Weighted Anderson clusters for the spin-½ Heisenberg comb with two-spin teeth

Each cell n ∈ ℤ has spins aₙ, bₙ and cₙ of length ½ (ħ = 1), and

H = Σₙ [aₙ·aₙ₊₁ + aₙ·bₙ + bₙ·cₙ].

Bound the ground-state energy per cell, e, by sharing each coupling among its copies in a finite cluster, equally and then optimally.

Gaps and percentage ranges come from the printed, rounded bounds, and the ranges are rounded outwards (lower ends down, upper ends up).

If the translates of K add up to H, then e is at least K's lowest level. All bounds are verified and rounded outwards. On the consecutive sites a₁, b₁, c₁, a₂ (written a₁…a₂), equal shares give

K = a₁·a₂ + a₁·b₁ + b₁·c₁.

For total spin 0, with a₁ + b₁ of length 0 or 1, the matrix is [[−3/4, √3/2], [√3/2, −3/4]]. The sectors of K begin at −(3 + 2√3)/4 ≈ −1.61603 for total spin 0 (2 multiplets), −0.957 for 1 (3) and 0.75 for 2 (1). So e ≥ −1.617.

On a₁…b₂, equal shares give

K = a₁·a₂ + (1/2) (a₁·b₁ + a₂·b₂) + b₁·c₁.

The sectors of K begin at −1.588 for total spin ½ (5 multiplets), −0.624 for 3/2 (4) and 0.75 for 5/2 (1). So e ≥ −1.588.

The lowest multiplet has ⟨a₁·b₁⟩ = −0.13 and ⟨a₂·b₂⟩ = −0.27. To first order, moving part of a positive coupling to a copy with a higher mean raises the level. Optimizing and rounding gives

K = a₁·a₂ + 0.7 a₁·b₁ + 0.3 a₂·b₂ + b₁·c₁.

The sectors of K begin at −1.576 for total spin ½, −0.732 for 3/2 and 0.75 for 5/2. So e ≥ −1.576.

Matrix-product states of bond dimension χ give e ≤ −1.161 (χ = 2), −1.300 (χ = 4), −1.312 (χ = 8) and −1.314 (χ = 16 to 48). For 13 of the 28 clusters tried, picked by their results, the table has the lower bound with equal shares, that level's total spin, and the bound with optimized shares. A gap is the distance to −1.314 as a fraction of |e| ≈ 1.314.

cluster | spins | states | equal shares | total spin | gap | optimized | gap | time
a₁…a₂ | 4 | 16 | −1.617 | 0 | 23% | −1.617 | 23% | 0.02 s
a₁…b₂ | 5 | 32 | −1.588 | ½ | 21% | −1.576 | 20% | 0.03 s
a₁…c₂ | 6 | 64 | −1.576 | 0 | 20% | −1.576 | 20% | 0.02 s
a₁…a₃ | 7 | 128 | −1.393 | ½ | 6.0% | −1.381 | 5.1% | 0.04 s
c₁…a₄ | 8 | 256 | −1.393 | degenerate | 6.0% | −1.381 | 5.1% | 0.07 s
a₁…c₃ | 9 | 512 | −1.382 | ½ | 5.2% | −1.373 | 4.5% | 0.08 s
a₁…a₄ | 10 | 1024 | −1.407 | 0 | 7.1% | −1.370 | 4.3% | 0.2 s
b₁…b₄ | 10 | 1024 | −1.513 | 0 | 15% | −1.381 | 5.1% | 0.1 s
c₁…c₄ | 10 | 1024 | −1.382 | degenerate | 5.2% | −1.373 | 4.5% | 0.1 s
a₁…b₄ | 11 | 2048 | −1.419 | ½ | 8.0% | −1.364 | 3.8% | 0.3 s
a₁…c₄ | 12 | 4096 | −1.393 | 0 | 6.0% | −1.364 | 3.8% | 0.6 s
a₁…a₅ | 13 | 8192 | −1.363 | ½ | 3.7% | −1.341 | 2.1% | 0.6 s
c₁…a₆ | 14 | 16384 | −1.363 | degenerate | 3.7% | −1.341 | 2.1% | 2 s

So −1.341 ≤ e ≤ −1.314. The lower bound comes from the row a₁…a₅, whose shares are listed below. On a₁…b₄ optimizing gains 0.055. With the rest kept equal, reweighting aₙ·aₙ₊₁ alone recovers 13% of the unrounded gain; aₙ·bₙ alone, 49%; bₙ·cₙ alone, 2% (separate gains need not add up).

On a₁…a₅, the rounded shares below, listed from left to right, prove e ≥ −1.341. At the optimum, some state of the lowest level gives all copies of a term one mean. The means are uncertified.

term | copies' means at equal shares | new shares | common mean at the optimum | trial state
aₙ·aₙ₊₁ | −0.46, −0.37, −0.29, −0.58 | 0.18, 0.36, 0.33, 0.13 | −0.408 | −0.382
aₙ·bₙ | −0.34, −0.25, −0.31, −0.23 | 0.11, 0.28, 0.38, 0.23 | −0.269 | −0.269
bₙ·cₙ | −0.62, −0.68, −0.63, −0.69 | 0.15, 0.26, 0.37, 0.22 | −0.664 | −0.664

The classical energy is −0.75, so fluctuations deepen it by 75.2 to 78.8%. Linear spin-wave theory gives −1.2233, above [−1.341, −1.314].

With coupling J on bₙ·cₙ, the cluster a₁…b₂ has these rounded best shares. The upper bounds use χ ≤ 16.

J | equal-share bound | shares of aₙ·bₙ | e ≥ | e ≤
0.25 | −1.072 | 0.6, 0.4 | −1.070 | −0.898
0.5 | −1.231 | 0.6, 0.4 | −1.226 | −1.008
1.5 | −1.956 | 0.75, 0.25 | −1.938 | −1.658
2 | −2.326 | 0.75, 0.25 | −2.304 | −2.015